Rotational levels of ¹²C¹⁴N⁻ up to J = 80

For the ¹Σ⁺ state of ¹²C¹⁴N⁻, let ρ = r/(1.183 Å) > 0 be the scaled bond length and z = 1 − 1/ρ. At rotational quantum number J, in cm⁻¹,

H_J = 1.864(−d²/dρ² + J(J + 1)/ρ²) + V, V = 575000z² − 360000z³ − 720000z⁴ − 70000z⁵ + 7500000z⁶.

The constant B = 1.864 belongs to the reduced mass 6.4622 u. V was fitted to CCSD(T)/def2-TZVPPD energies from 1.00 to 1.45 Å (rms error 8 cm⁻¹ about its unrounded minimum) and made to keep a single well outside that range; the rounded numbers define H_J.

Bound the lowest eigenvalue E(J) for J ≤ 80, and the rotational constant B₀ = 1.864⟨1/ρ²⟩ of the J = 0 state. All claims are about this model, not about experiment.

Bounds, including the coefficients of linear ones, the range of B₀'s percentage change and any figure marked "at least", are rounded outwards (lower ones down, upper ones up). Gaps and percentages come from the printed numbers.

By Sturm's theorem V ≥ 461800(z − 0.00026)² − 0.2 for all z < 1. The right side is Kratzer's potential, 461800/ρ² − 923359.9/ρ + 461559.7. Its 1/ρ² term joins the centrifugal one, leaving a Coulomb problem at any J. With g = 461800/1.864 = 247746.781 and n = ½ + √(g + (J + ½)²),

E(J) ≥ 461800·0.99974²·(1 − g/n²) − 0.2.

At J = 0, n = 498.241932 and E ≥ 926; at J = 80, n = 504.709313 and E ≥ 12655. The curve 460000z², also under V and with its own g = 246781.116, gives a lower bound β on the next level when n is raised by 1.

Trial functions ρ^p exp(−bρ) have rational moments. For J = 0 take p = 554.5 and b = 553, so that (1109 − k)⟨zᵏ⁺¹⟩ = (3 − 2k)⟨zᵏ⟩ + k⟨zᵏ⁻¹⟩ and ⟨z⟩ = 0.00271, ⟨z²⟩ = 0.000904969, ⟨z³⟩ = 4.070×10⁻⁶, ⟨z⁴⟩ = 2.444×10⁻⁶, ⟨z⁵⟩ = 3.68×10⁻⁹ and ⟨z⁶⟩ = 1.10×10⁻⁸. The kinetic energy is 1.864·553²/1108 = 514.466 and ⟨V⟩ = 520.357 − 1.465 − 1.759 − 0.0003 + 0.083. The sum ε, rounded up below, is an upper bound, and with the variance σ² Temple's lower bound is ε − σ²/(β − ε).

J | Kratzer's bound | p | b | ε | σ² | β | Temple's bound
0 | 926 | 554.5 | 553 | 1031.69 | 565 | 2765 | 1031.35
20 | 1704 | 553.2 | 551 | 1810.05 | 583 | 3540 | 1809.71
40 | 3952 | 552.4 | 548 | 4058.94 | 598 | 5775 | 4058.58
60 | 7625 | 551 | 543 | 7743.10 | 628 | 9428 | 7742.72
80 | 12655 | 548 | 535 | 12804.70 | 674 | 14430 | 12804.28

At J = 80 the gap between the bounds, relative to the rotational energy 11770, is 1.3% with Kratzer's curve (200 ms) and 0.0036% with Temple's (50 ms, given β). Mixing in the powers ρ^(p−2) to ρ^(p+2) gives [12804.57999, 12804.58011], or 1.0×10⁻⁶% (3 ms, given β, p and b), and with ρ^(p−4) to ρ^(p+4) the gap is 8.5×10⁻⁸% (6 ms). Those nine functions give 1031.58610 ≤ E(0) ≤ 1031.58611, 1809.95422 ≤ E(20) ≤ 1809.95423, 4058.83360 ≤ E(40) ≤ 4058.83361, 7742.98906 ≤ E(60) ≤ 7742.98907 and 12804.58008 ≤ E(80) ≤ 12804.58009.

H_J is linear in λ = J(J + 1), so E is a minimum of linear functions and concave in λ. It lies above the chord from λ = 0 to 6480, and below the line given by the J = 0 trial function, whose ⟨1/ρ²⟩ is 1106²/(1109·1108). For all 81 values of J at once,

1031.58 + 1.81682λ ≤ E(J) ≤ 1031.69 + 1.85561λ.

At J = 40 (λ = 1640) this reads 4011.1648 ≤ E ≤ 4074.8904. The chord loses 48 there, against 110 for Kratzer's curve.

B₀ is the slope at λ = 0, so it lies between the slopes of the chords on either side. The operator is just as well defined for the unphysical λ = ±¼. Thirteen functions give E ≥ 1031.12215689 at λ = −¼, E ≤ 1031.58610757 at 0 and E ≥ 1032.05005748 at ¼, so 1.8557996 ≤ B₀ ≤ 1.8558028. Zero-point motion thus changes the rotational constant of ¹²C¹⁴N⁻ by −0.4400% to −0.4397%. Dunham's first-order estimate, with ω = 2√(1.864·575000) and a₁ = −360000/575000 − 2, is B + 3B²(1 + a₁)/ω = 1.8558140, too high by at least 1.1×10⁻⁵.

Concavity also makes the rigid rotor E(0) + B₀λ an upper bound. Its certified excess, beside the usual centrifugal estimate (1.864²/575000)λ², is:

J | excess | estimate
20 | [1.0677, 1.0691] | 1.06591
40 | [16.2638, 16.2692] | 16.2522
60 | [80.823, 80.836] | 80.944
80 | [252.587, 252.609] | 253.73

At J = 80 the estimate is too high by at least 1.1.

Gaps and ratios use the printed bounds unless stated. Intermediate decimals and uncertified values are each rounded from full precision.